A quantum dot of 15 unit cubes in three layers

Layer 1:
A · · ·
B C D E
F G H I

Layer 2:
· · · ·
J · K ·
L M · ·

Layer 3:
· · · ·
N · · ·
O · · ·

Layers are stacked along z, with x to the right and y up the page. Bound the lowest eigenvalue λ of the continuum −∇² in the union of A to O, with ψ = 0 on its surface. How is the kinetic energy shared between the directions?

Bounds, including the ranges in percent, are rounded outwards (lower ones down, upper ones up). Gaps and those ranges come from the printed bounds.

Enlarging the dot lowers λ, so the enclosing 4×3×3 box gives λ ≥ π²(1/16 + 1/9 + 1/9) ≥ 2.810. The ball of the same volume 15, with a radius just under 1.5300, lies lower too (Faber–Krahn), so λ ≥ π²/1.5300² ≥ 4.216. Along a wall-to-wall chord of length ℓ, the kinetic energy is at least π²/ℓ² per unit probability. Summed over the axis-parallel chords through a point, 1/ℓ² is 1/16 + 1/9 + 1/9 = 41/144 in B and F; 1/16 + 1/4 + 1/4 = 9/16 in D and G; 1/9 + 1/4 + 1/4 = 11/18 in L; 1/16 + 1/4 + 1 = 21/16 in C, E, H and I; 1/9 + 1/4 + 1 = 49/36 in J, N and O; 1/4 + 1/4 + 1 = 3/2 in M; and no less in A and K. So λ ≥ 41π²/144 ≥ 2.810.

A plane section, which costs at least its own lowest level (certified separately), can replace two of the chords. Each cube then pays for its section and for the chord normal to it.

normal | sections and their lower bounds | a cheapest cube | λ ≥
x | ABFJLNO 3.47; CGM, DHK 9.58; EI 12.33 | B: 3.47 + π²/16 | 4.08
y | FGHILMO 4.48; BCDEJKN 7.99; A 19.73 | F: 4.48 + π²/9 | 5.57
z | ABCDEFGHI 3.04; JLM 9.58; NO 12.33; K 19.73 | B: 3.04 + π²/9 | 4.13

The inscribed 4×2×1 box BCDEFGHI gives λ ≤ 21π²/16 ≤ 12.96. A better trial state mixes the normalized ground states of four boxes, each extended by zero: u₁ on BCDEFGHI (4×2×1, level 12.96), u₂ on BFJLNO (1×2×3, level 13.44), u₃ on FGLM (2×1×2, level 14.81) and u₄ on DK (1×1×2, level 22.21). Where they overlap, (∫uᵢuⱼ, ∫∇uᵢ·∇uⱼ) is (0.0859, 0.360) for u₁u₂; (0.216, 1.21) for u₁u₃; (0.208, 1.16) for u₁u₄; (0.291, 1.77) for u₂u₃. These are rounded to the safe side, and ψ = 10u₁ + 9u₂ + 7u₃ + u₄ has ∫ψ² ≥ 317.528 and ∫|∇ψ|² ≤ 3612.96, so λ ≤ 11.38.

Hersch's method gives each shared face its own number p, and adds p∫ψ² over that face to the energy on one side and −p∫ψ² on the other, which changes nothing in total. Each cube then separates into intervals with these Robin coefficients at their ends (∞ at walls), and λ is at least the lowest cube's level. The table gives each interval's two coefficients and its ground state, with rounded constants and coordinates measured within the cube, and adds up the exact levels, each rounded down.

cube | x ends: ground state | y | z | level ≥
A | (∞, ∞): sin(πx) | (−3.2, ∞): sinh(3.19(1−y)) | (∞, ∞): sin(πz) | 9.86 − 10.18 + 9.86 = 9.54
B | (∞, 0.9): sin(1.99x) | (−0.4, 3.2): sin(0.875(1−y) + 0.27) | (∞, 1.1): sin(2.06z) | 3.97 + 0.76 + 4.24 = 8.97
C | (−0.9, 0.5): cosh(0.986(1−x) + 0.56) | (−0.9, ∞): sin(0.542(1−y)) | (∞, ∞): sin(πz) | −0.98 + 0.29 + 9.86 = 9.17
D | (−0.5, 2.1): sin(0.596(1−x) + 0.28) | (0, ∞): cos(πy/2) | (∞, 3.2): sin(2.48z) | 0.35 + 2.46 + 6.15 = 8.96
E | (−2.1, ∞): sinh(2.03(1−x)) | (0.6, ∞): sin(1.88(1−y)) | (∞, ∞): sin(πz) | −4.12 + 3.53 + 9.86 = 9.27
F | (∞, 0.3): sin(1.74x) | (∞, 0.4): sin(1.79y) | (∞, 0.2): sin(1.69z) | 3.03 + 3.20 + 2.85 = 9.08
G | (−0.3, 1.8): sin(0.794(1−x) + 0.42) | (∞, 0.9): sin(1.99y) | (∞, 1.2): sin(2.09z) | 0.63 + 3.97 + 4.37 = 8.97
H | (−1.8, 1.5): cosh(1.81(1−x) + 1.2) | (∞, 0): sin(πy/2) | (∞, ∞): sin(πz) | −3.28 + 2.46 + 9.86 = 9.04
I | (−1.5, ∞): sinh(1.29(1−x)) | (∞, −0.6): sin(1.05y) | (∞, ∞): sin(πz) | −1.66 + 1.10 + 9.86 = 9.30
J | (∞, ∞): sin(πx) | (−0.9, ∞): sin(0.542(1−y)) | (−1.1, 1.4): sinh(1.07(1−z) + 1.0) | 9.86 + 0.29 − 1.14 = 9.01
K | (∞, ∞): sin(πx) | (∞, ∞): sin(πy) | (−3.2, ∞): sinh(3.19(1−z)) | 9.86 + 9.86 − 10.18 = 9.54
L | (∞, 1): sin(2.03x) | (∞, 0.9): sin(1.99y) | (−0.2, 2.2): sin(0.955(1−z) + 0.41) | 4.11 + 3.97 + 0.91 = 8.99
M | (−1, ∞): (1−x) | (∞, ∞): sin(πy) | (−1.2, ∞): sinh(0.790(1−z)) | 9.86 − 0.63 = 9.23
N | (∞, ∞): sin(πx) | (−0.8, ∞): sin(0.759(1−y)) | (−1.4, ∞): sinh(1.14(1−z)) | 9.86 + 0.57 − 1.31 = 9.12
O | (∞, ∞): sin(πx) | (∞, 0.8): sin(1.96y) | (−2.2, ∞): sinh(2.14(1−z)) | 9.86 + 3.83 − 4.58 = 9.11

Hence λ ≥ 8.96, set by D, which beats the planes' 5.57. Subdividing tightens this. Each row below uses the optimal p on its grid for the lower bound, and Rayleigh–Ritz with piecewise triquadratic functions for the upper one. Graded parts grow as 1:3:5 from both ends.

parts per side | numbers p | functions | lower | upper | gap/upper | time
1 | 20 | 41 | 9.06 | 10.36 | 13% | 10 ms
2 equal | 260 | 603 | 9.35 | 10.12 | 7.6% | 30 ms
4 equal | 2480 | 6167 | 9.65 | 10.03 | 3.8% | 0.5 s
4 graded | 2480 | 6167 | 9.75 | 10.00 | 2.5% | 0.6 s
6 graded | 8820 | 22451 | 9.85 | 9.99 | 1.4% | 4.8 s

Let T be the ground state's kinetic energy along one axis. Multiplying that term by t is the same as dividing lengths along the axis by √t, and the new level is at most 9.99 + (t − 1)T.

axis | t | lower | upper | hence
x | 0.64 | 8.26 | 8.45 | T ≤ 4.81
x | 1.44 | 10.79 | 11.06 | T ≥ 1.81
y | 0.64 | 8.43 | 8.64 | T ≤ 4.34
y | 1.44 | 11.03 | 11.31 | T ≥ 2.36
z | 0.64 | 8.11 | 8.30 | T ≤ 5.23
z | 1.44 | 10.93 | 11.20 | T ≥ 2.13

With 9.85 ≤ λ ≤ 9.99, T is 18% to 49% of λ along x (the best trial state has 32.0%), 23% to 45% of λ along y (the best trial state has 33.0%) and 21% to 54% of λ along z (the best trial state has 35.0%).